Critical couplings of the well 1/(1 + r⁴) in four dimensions, from Birman–Schwinger traces

In the continuum in four dimensions, H = −∇² − g v(r) (ħ = 1, mass ½), with v(r) = 1/(1 + r⁴). Bound states with ℓ = 0 appear at couplings g₁ < g₂ < …. Bound the first two from the sums Tₙ = Σⱼ gⱼ⁻ⁿ, then repeat for ℓ = 1 and for ℓ = 2.

Bounds are rounded outwards (lower ones down, upper ones up). Percentages come from the printed numbers.

At zero energy the radial function is f, with f″ + 3f′/r = −g v f and f(0) = 1. It decays when the Jost function D(g) = f(∞) vanishes. Expanding f = Σ(−g)ⁿfₙ gives f₀ = 1 and fₙ₊₁(r) = ∫₀^r s v(s) [1 − (s/r)²] fₙ(s) ds/2, and these nested integrals were enclosed with piecewise Taylor polynomials in 2.1 s. With D = Σ(−g)ⁿdₙ:

d₁ = ∫ r v dr/2 = π/8 ≈ 0.3926991
d₂ ≈ 0.05140419, d₃ ≈ 0.003397804, d₄ ≈ 0.0001360500, d₅ ≈ 3.660899×10⁻⁶, d₆ ≈ 7.082788×10⁻⁸

Decimals are shown rounded, and later steps use unrounded values. D is the determinant Π(1 − g/gⱼ) of a positive kernel, so T₁ = d₁, T₂ = d₁T₁ − 2d₂, and so on by Newton's identities:

T₂ ≈ 0.15421257 − 0.10280838 ≈ 0.05140419
T₃ ≈ 0.02018638 − 0.02018638 + 0.01019341 ≈ 0.01019341
T₄ ≈ 0.00400294368 − 0.00264239071 + 0.00133431456 − 0.00054420014 ≈ 0.002150667
T₅ ≈ 0.0004601201, T₆ ≈ 0.00009878978

Positivity means Tₙ^(−1/n) < g₁ < Tₙ₋₁/Tₙ. By Bonferroni's inequalities, the first zero of D cut off at order n is a lower bound for odd n and an upper one for even n. A validated node count gives 4.651411 < g₁ < 4.651412, and brackets give each printed bound's relative error, from the middle of that interval.

n | Tₙ^(−1/n) | Tₙ₋₁/Tₙ | zero at order n
1 | 2.54 (45%) | none | 2.54 (45%)
2 | 4.41 (5.2%) | 7.64 (64%) | none
3 | 4.612 (0.85%) | 5.05 (8.6%) | 4.24 (8.8%)
4 | 4.6436 (0.17%) | 4.740 (1.9%) | 4.745 (2.0%)
5 | 4.6497 (0.037%) | 4.675 (0.51%) | 4.6438 (0.16%)
6 | 4.65101 (0.0086%) | 4.6576 (0.13%) | 4.65194 (0.011%)

Four traces also define a 2×2 Ritz problem, (T₁ − gT₂)(T₃ − gT₄) = (T₂ − gT₃)², or g² − 48.22465g + 204.6665 = 0. Its roots G₁ ≈ 4.7026 and G₂ ≈ 43.522 give g₁ ≤ 4.703, 1.7 times closer than T₃/T₄, and g₂ ≤ 43.6. Taking G₂⁻⁴ ≈ 2.79×10⁻⁷ out of T₄ raises that trace's bound from 4.64362 to g₁ ≥ 4.64377, which removes 1.9% of its error. Taking G₁⁻² ≈ 0.045219 out of T₂ gives g₂ ≥ 12.7, which is 23% below the node count's g₂ ≈ 16.503.

For ℓ = 1, the kernel is [1 − (s/r)⁴]/4:
d₁ = ∫ r v dr/4 = π/16 ≈ 0.1963495
d₂ ≈ 0.01562500, d₃ ≈ 0.0006976891, d₄ ≈ 0.00002018285
T₂ ≈ 0.038553142 − 0.031250000 ≈ 0.007303142
T₃ ≈ 0.0014339686 − 0.0030679616 + 0.0020930672 ≈ 0.0004590742
T₄ ≈ 0.000090139014 − 0.000114111597 + 0.000136990927 − 0.000080731419 ≈ 0.00003228693
Then g² − 119.2500g + 1469.371 = 0, so 13.26 ≤ g₁ ≤ 13.96 and, from T₃, 22.2 ≤ g₂ ≤ 105.3.

For ℓ = 2, the kernel is [1 − (s/r)⁶]/6:
d₁ = ∫ r v dr/6 = π/24 ≈ 0.1308997
d₂ ≈ 0.007447688, d₃ ≈ 0.0002497397, d₄ ≈ 5.626785×10⁻⁶
T₂ ≈ 0.0171347299 − 0.0148953755 ≈ 0.002239354
T₃ ≈ 0.000293130805 − 0.000974900044 + 0.000749219003 ≈ 0.00006744976
T₄ ≈ 8.829153×10⁻⁶ − 0.000016678012 + 0.000032690846 − 0.000022507140 ≈ 2.334847×10⁻⁶
Then g² − 227.6418g + 5617.082 = 0, so 25.58 ≤ g₁ ≤ 28.2 and, from T₃, 35.3 ≤ g₂ ≤ 200.

In these two cases node counts give g₁ ≈ 13.397 and 26.177, and g₂ ≈ 30.893 and 49.313, so g₂/g₁ goes from 3.55 to 2.31 and 1.88. Bargmann's 1/T₁ now falls short of g₁ by 62% and 71%, and T₂^(−1/2) by 13% and 19%. These intervals don't order the second ℓ = 0 level and the first ℓ = 2 level, which the node count puts at g ≈ 16.503 and 26.177.